Quantum energy of scalar vibrations on a three-dimensional net with coordination 5 and 7 at T = 1/8

The infinite net has sites A, B, C and D in each cell (r₁,r₂,r₃). The bonds are A–B, A–B(−1,0,0), A–B(0,1,0), A–C, A–C(0,1,0), A–D(0,0,−1), A–D(0,−1,−1), B–D, B–D(0,−1,0), C–D, C–D(−1,0,0), C–D(0,−1,0) and their translates, where a bare letter means cell 0. Each site has one displacement u, with mass 1. Bonds have energy ½κ(u − u′)², with κ = 1 on every bond. With ħ and Boltzmann's constant 1, bound W, the excess of the quantum over the classical mean energy per mode.

Bounds are rounded outwards (lower ones down, upper ones up), and the gaps between them come from the printed numbers.

W is the mean of g = T(y coth y − 1), y = 4√x, over the eigenvalues x = ω² of D, the matrix of force constants. As a sum of 2Tx/(x + ν²) over Matsubara frequencies ν, g(x) has derivatives of alternating sign. The absolute entries of D map the site weights (3, 2, 2, 3) to (37, 25, 25, 37), at most 25/2 times as much, so x ≤ 25/2.

Summing the squares in a row of Dᵏ gives the diagonal of D²ᵏ.
At A and D, D²: 7² + 7×1² = 56; D⁴: 56² + 2×14² + 5×12² + 4² + 2×3² + 5×2² + 12×1² = 4314; D⁶: 480² + 2×164² + 127² + 3×126² + 121² + 76² + 2×59² + 5×38² + 12×19² + 7² + 5×6² + 8×5² + 2×4² + 8×3² + 7×2² + 15×1² = 387456.
At B and C, D²: 5² + 5×1² = 30; D⁴: 30² + 5×12² + 4² + 7×2² + 12×1² = 1676; D⁶: 210² + 127² + 3×126² + 121² + 68² + 2×38² + 5×34² + 6×19² + 6×17² + 7² + 6² + 6×5² + 2×4² + 10×3² + 5×2² + 23×1² = 140090.

For k = 0, 1, …, the moments mₖ = ⟨xᵏ⟩ begin 1, 6, 43, 345, 2995, 27521, 263773, 2610761. The means of (25/2 − x)xᵏ begin 13/2, 32, 385/2, 2635/2, 19833/2, 160479/2.

A Gauss, Radau or Lobatto rule replaces the spectrum by a few weighted nodes with the same moments up to order K, fixing none, one or both ends of x's range as nodes. The others are the roots of a polynomial that is orthogonal under the weight which vanishes at those ends. The rule integrates a Hermite interpolant of g, whose remainder has one sign, so rules with a node at 0 give lower bounds and the others upper bounds.
K = 1: Lobatto gives (13/25) g(0) + (12/25) g(25/2), so W ≥ 0.788.
   Gauss gives g(6), so W ≤ 1.100.
K = 2: Radau gives (7/43) g(0) + (36/43) g(43/6), so W ≥ 1.015.
   Radau gives (169/197) g(64/13) + (28/197) g(25/2) ≈ 0.8445 + 0.2335, so W ≤ 1.078.
K = 3: Lobatto gives (909/9625) g(0) + 0.82035 g(385/64) + 0.085205 g(25/2) ≈ 0 + 0.903 + 0.140, so W ≥ 1.043.
   Gauss, from the roots of 7x² − 87x + 221, gives 0.54036 g((87 − √1381)/14) + 0.45964 g((87 + √1381)/14) ≈ 0.4422 + 0.6270, so W ≤ 1.070.
K = 4: Radau, from the roots of 221x² − 3135x + 9760, gives (453/9760) g(0) + 0.63081 g(4.6140) + 0.322774 g(9.57154) ≈ 0 + 0.598646 + 0.458951, so W ≥ 1.0575.
   Radau, from the roots of 303x² − 3205x + 6805, gives 0.39295 g(2.9409) + 0.564173 g(7.63664) + 0.04288 g(25/2) ≈ 0.28782 + 0.70901 + 0.07044, so W ≤ 1.0673.
K = 5: Lobatto, from the roots of 20415x² − 254837x + 692480, gives 0.03191122 g(0) + 0.5181115 g(3.99751) + 0.4224178 g(8.48532) + 0.02755946 g(25/2) ≈ 0 + 0.4532 + 0.5624 + 0.0453, so W ≥ 1.0609.
   Gauss, from the roots of 453x³ − 8327x² + 43632x − 60016, gives 0.2244 g(2.164) + 0.5697 g(5.980) + 0.20585 g(10.238) ≈ 0.1370 + 0.6254 + 0.3036, so W ≤ 1.0660.
K = 6: Radau, from the roots of 30008x³ − 623349x² + 3908047x − 7144096, gives 0.02058 g(0) + 0.35838 g(3.2462) + 0.47341 g(6.9041) + 0.14763 g(10.622) ≈ 0 + 0.27805 + 0.56278 + 0.22212, so W ≥ 1.0629.
   Radau, from the roots of 552447x³ − 8974641x² + 40724948x − 46681364, gives 0.1535 g(1.746) + 0.53594 g(5.2119) + 0.29365 g(9.2878) + 0.01692 g(25/2) ≈ 0.0822 + 0.5448 + 0.4108 + 0.0278, so W ≤ 1.0656.

Gaps are relative to the last row's midpoint, W ≈ 1.06, and some odd K are skipped.
K | W ≥ | W ≤ | gap/W
6 | 1.0629 | 1.0656 | 0.25%
7 | 1.0637 | 1.0653 | 0.15%
8 | 1.06434 | 1.06512 | 0.074%
10 | 1.06469 | 1.06498 | 0.027%
12 | 1.06480 | 1.06492 | 0.011%
14 | 1.064854 | 1.064894 | 0.0038%
16 | 1.064868 | 1.064885 | 0.0016%
These rules and 16 exact moments took 0.2 s. The Wigner–Kirkwood series begins 4 − 1376/45 + 23552/63 − 4907008/945 ≈ −4845, with growing terms. At K = 8, knowing only x ≤ 25 gives W ≤ 1.06518, and having no ceiling W ≤ 1.06523, which multiply the gap by 1.1 and 1.1.

The derivatives of √x and ln x alternate too, so the K = 16 rules put the zero-point energy per mode at 1.18962 ≤ ⟨ω⟩/2 ≤ 1.18983. For the classical free energy T⟨ln(ω/T)⟩ they give only the upper bound 0.3638, since the lower rule has a node at ω = 0.